Is the ground state in a magnetic field rotationally symmetric?

(a) A particle in the plane has H = −∇² − BL + B²r²/4 + v, with L its angular momentum, B = 10 and v = 4r + 1/r². Let E(m) be its lowest energy with L = m. Without a field the ground state has m = 0. Prove or refute that it still has.
(b) As in (a), with v = 4r + 2/r².
(c) As in (a), with v = 4r + 8/r².

Bounds are rounded outwards (lower ones down, upper ones up). Differences and percentages come from the rounded numbers as printed.

(a) For ψ = rᵐe^(imθ)f(r) with m ≥ 0, f is a radial function in 2m + 2 dimensions with V = v + B²r²/4 − mB, and E(−m) = E(m) + 2mB.

For m = 3, V = 25r² + 4r − 30 + 1/r². Take f = φ = r⁵ e^(−10r), so that f′/φ = 5/r − 10. Averaging over the normalized φ², ⟨rⁿ⁺¹⟩/⟨rⁿ⟩ = (n + 18)/20, so ⟨1/r²⟩ = 25/17, ⟨1/r⟩ = 20/17, ⟨r⟩ = 9/10 and ⟨r²⟩ = 171/200. Then
  kinetic = ⟨100 − 100/r + 25/r²⟩ = 100 − 2000/17 + 625/17 = 325/17
  potential = ⟨25r² + 4r − 30 + 1/r²⟩ = 171/8 + 18/5 − 30 + 25/17 = −2417/680
and E(3) ≤ 325/17 − 2417/680 = 10583/680 < 15.57.

For m = 0, V = 25r² + 4r + 1/r². For real W(r), integrating ‖ψ′ + Wψ‖² by parts gives H = A†A + U, with A = d/dr + W and U = V + div W − W², where div W = W′ + W/r (it is enough to treat ψ that vanish near r = 0). As A†A ≥ 0, E(0) ≥ inf U, and a number lies under U if the difference can be written with no negative term. With W = ar, U = (25 − a²)r² + 4r + 2a + 1/r², and inf U is largest near a = 3.80. For W = 4r,
  div W = 8 and W² = 16r²
  U = 9r² + 4r + 8 + 1/r²
  r²(U − 16) = 9r⁴ + 4r³ − 8r² + 1 = (r − 1/2)²(9r² + 13r + 7/4) + (r − 3/4)² ≥ 0
so E(0) ≥ 16.

So the claim is false. Uncertified, the levels for m = 0 to 5 are 22.343, 16.746, 15.420, 15.127, 15.145 and 15.280. The proved E(0) − E(3) ≥ 16 − 15.57 = 0.43 is 6.0% of the numerical difference.

(b) For m = 5, V = 25r² + 4r − 50 + 2/r². Take f = φ = r⁴ e^(−9r), so that f′/φ = 4/r − 9. Averaging over the normalized φ², ⟨rⁿ⁺¹⟩/⟨rⁿ⟩ = (n + 20)/18, so ⟨1/r²⟩ = 18/19, ⟨1/r⟩ = 18/19, ⟨r⟩ = 10/9 and ⟨r²⟩ = 35/27. Then
  kinetic = ⟨81 − 72/r + 16/r²⟩ = 81 − 1296/19 + 288/19 = 531/19
  potential = ⟨25r² + 4r − 50 + 2/r²⟩ = 875/27 + 40/9 − 50 + 36/19 = −5773/513
and E(5) ≤ 531/19 − 5773/513 = 8564/513 < 16.70.

For m = 0, V = 25r² + 4r + 2/r². With W = ar, U = (25 − a²)r² + 4r + 2a + 2/r², and inf U is largest near a = 3.08. For W = 3r,
  div W = 6 and W² = 9r²
  U = 16r² + 4r + 6 + 2/r²
  r²(U − 19) = 16r⁴ + 4r³ − 13r² + 2 = r(r − 7/12)²(16r + 68/3) + 8(r − 1/2)² + 31r/108 ≥ 0
so E(0) ≥ 19.

So the claim is false. Uncertified, the levels for m = 0 to 5 are 26.746, 20.110, 17.663, 16.740, 16.388 and 16.287. The proved E(0) − E(5) ≥ 19 − 16.7 = 2.3 is 22% of the numerical difference.

(c) For m = 5, V = 25r² + 4r − 50 + 8/r². Take f = φ = r⁵ e^(−10r), so that f′/φ = 5/r − 10. Averaging over the normalized φ², ⟨rⁿ⁺¹⟩/⟨rⁿ⟩ = (n + 22)/20, so ⟨1/r²⟩ = 20/21, ⟨1/r⟩ = 20/21, ⟨r⟩ = 11/10 and ⟨r²⟩ = 253/200. Then
  kinetic = ⟨100 − 100/r + 25/r²⟩ = 100 − 2000/21 + 500/21 = 200/7
  potential = ⟨25r² + 4r − 50 + 8/r²⟩ = 253/8 + 22/5 − 50 + 160/21 = −5339/840
and E(5) ≤ 200/7 − 5339/840 = 18661/840 < 22.22.

For m = 0, V = 25r² + 4r + 8/r². With W = ar, U = (25 − a²)r² + 4r + 2a + 8/r², and inf U is largest near a = 1.75. For W = 2r,
  div W = 4 and W² = 4r²
  U = 21r² + 4r + 4 + 8/r²
  r²(U − 257/8) = 21r⁴ + 4r³ − 225r²/8 + 8 = (r − 3/4)²(21r² + 71r/2 + 213/16) + 131/256 ≥ 0
so E(0) ≥ 257/8 > 32.12.

So the claim is false. Uncertified, the levels for m = 0 to 5 are 41.635, 33.431, 28.279, 25.145, 23.206 and 21.968. The proved E(0) − E(5) ≥ 32.12 − 22.22 = 9.9 is 50% of the numerical difference.